The Neumann gap of a polyomino of 22 squares

· · A · B · C ·
· D E F G H I J
K L M N O · · ·
P Q R S T · · ·
U · · V · · · ·

With ∂ψ/∂n = 0 on the boundary of these 22 unit squares, the continuum −∇² has λ₁ = 0. Bound λ₂. Does the Payne–Weinberger bound for convex regions survive?

Bounds are rounded outwards (lower ones down, upper ones up). Widths come from the printed bounds.

Let m be the mean of ψ on a square. Over adjacent pairs, Σ(m − m′)² ≤ ∫|∇ψ|², and the variance within the squares is at most ∫|∇ψ|²/π². Adding the variances between and within them gives 1/λ₂ ≤ 1/a + 1/π², where a is the gap of the squares' graph Laplacian.

Dropping DL, EM, GO, PQ, QR, RS and ST leaves a tree. Join every pair of squares by its path. By Cauchy–Schwarz, 22/a is at most the largest total length of the paths through one link.

link | smaller side | sizes | each side's summed distances to it | total length
FN | ABCDEFGHIJ | 10, 12 | 21, 26 | 10×12 + 12×21 + 10×26 = 632
MN | KLMPQRU | 7, 15 | 13, 37 | 7×15 + 15×13 + 7×37 = 559
FG | BCGHIJ | 6, 16 | 10, 43 | 6×16 + 16×10 + 6×43 = 514
LM | KLPQU | 5, 17 | 7, 53 | 5×17 + 17×7 + 5×53 = 469
GH | CHIJ | 4, 18 | 5, 60 | 4×18 + 18×5 + 4×60 = 402
HI | CIJ | 3, 19 | 2, 78 | 3×19 + 19×2 + 3×78 = 329
KL | KPU | 3, 19 | 3, 71 | 3×19 + 19×3 + 3×71 = 327
EF | ADE | 3, 19 | 2, 54 | 3×19 + 19×2 + 3×54 = 257
KP | PU | 2, 20 | 1, 90 | 2×20 + 20×1 + 2×90 = 240
NO | OT | 2, 20 | 1, 54 | 2×20 + 20×1 + 2×54 = 168
NS | SV | 2, 20 | 1, 54 | 2×20 + 20×1 + 2×54 = 168
PU | U | 1, 21 | 0, 110 | 21 + 110 = 131
CI | C | 1, 21 | 0, 98 | 21 + 98 = 119
IJ | J | 1, 21 | 0, 98 | 21 + 98 = 119
LQ | Q | 1, 21 | 0, 76 | 21 + 76 = 97
AE | A | 1, 21 | 0, 74 | 21 + 74 = 95
DE | D | 1, 21 | 0, 74 | 21 + 74 = 95
OT | T | 1, 21 | 0, 74 | 21 + 74 = 95
SV | V | 1, 21 | 0, 74 | 21 + 74 = 95
BG | B | 1, 21 | 0, 68 | 21 + 68 = 89
MR | R | 1, 21 | 0, 64 | 21 + 64 = 85

So a ≥ 11/316 and λ₂ ≥ 0.0346. The full Laplacian has the diagonal (1, 1, 1, 2, 4, 3, 4, 2, 3, 1, 2, 4, 4, 4, 3, 3, 3, 3, 4, 2, 1, 1). With 0.111 taken off it, the pivots are 0.889, 0.889, 0.889, 1.89, 2.23, 2.44, 2.35, 1.46, 1.08, −0.036, 1.89, 2.69, 2.82, 3.28, 4.20, 2.23, 1.73, 1.59, 2.71, 1.29, 0.076, 0.045. Only J's is negative, so a > 0.111 and λ₂ ≥ 0.109. From above, try a bilinear ψ with these corner values:

  ·   ·  −5  −5   6   5  21  21   ·
  ·  −7  −6  −4   3   8  18  21  23
−10  −8  −6  −3   1   6  16  21  23
−10  −9  −7  −4  −1   0   ·   ·   ·
−11 −10  −7  −4  −3  −2   ·   ·   ·
−11 −11   ·  −4  −4   ·   ·   ·   ·

Summed from A to V, ∫|∇ψ|² = (10 + 60 + 36 + 16 + 40 + 192 + 174 + 624 + 106 + 24 + 16 + 30 + 60 + 88 + 166 + 12 + 40 + 54 + 34 + 30 + 4 + 4)/6 = 910/3, ∫ψ² = (904 + 1110 + 14778 + 1648 + 832 + 114 + 816 + 5496 + 13048 + 17436 + 3088 + 2040 + 930 + 154 + 160 + 3606 + 2470 + 1116 + 340 + 96 + 4162 + 508)/36 = 18713/9 and ∫ψ = 5/4. Without its mean, ψ gives λ₂ ≤ 0.146. On triangles of diameter h, Crouzeix–Raviart elements with Liu's correction, and conforming linear ones, give these lower and upper bounds:

h | edges | lower | upper | width/upper | time
1 | 148 | 0.117 | 0.147 | 20% | 8 ms
1/2 | 560 | 0.125 | 0.137 | 8.8% | 20 ms
1/4 | 2176 | 0.1287 | 0.1334 | 3.5% | 40 ms
1/8 | 8576 | 0.1300 | 0.1319 | 1.4% | 0.3 s (also bounding λ₃ to λ₆)

The farthest corners are 8 apart across and 4 in height. For a convex region, Payne and Weinberger would give λ₂ ≥ π²/80 = 0.123. Here it happens to hold, since λ₂ ≥ 0.1300.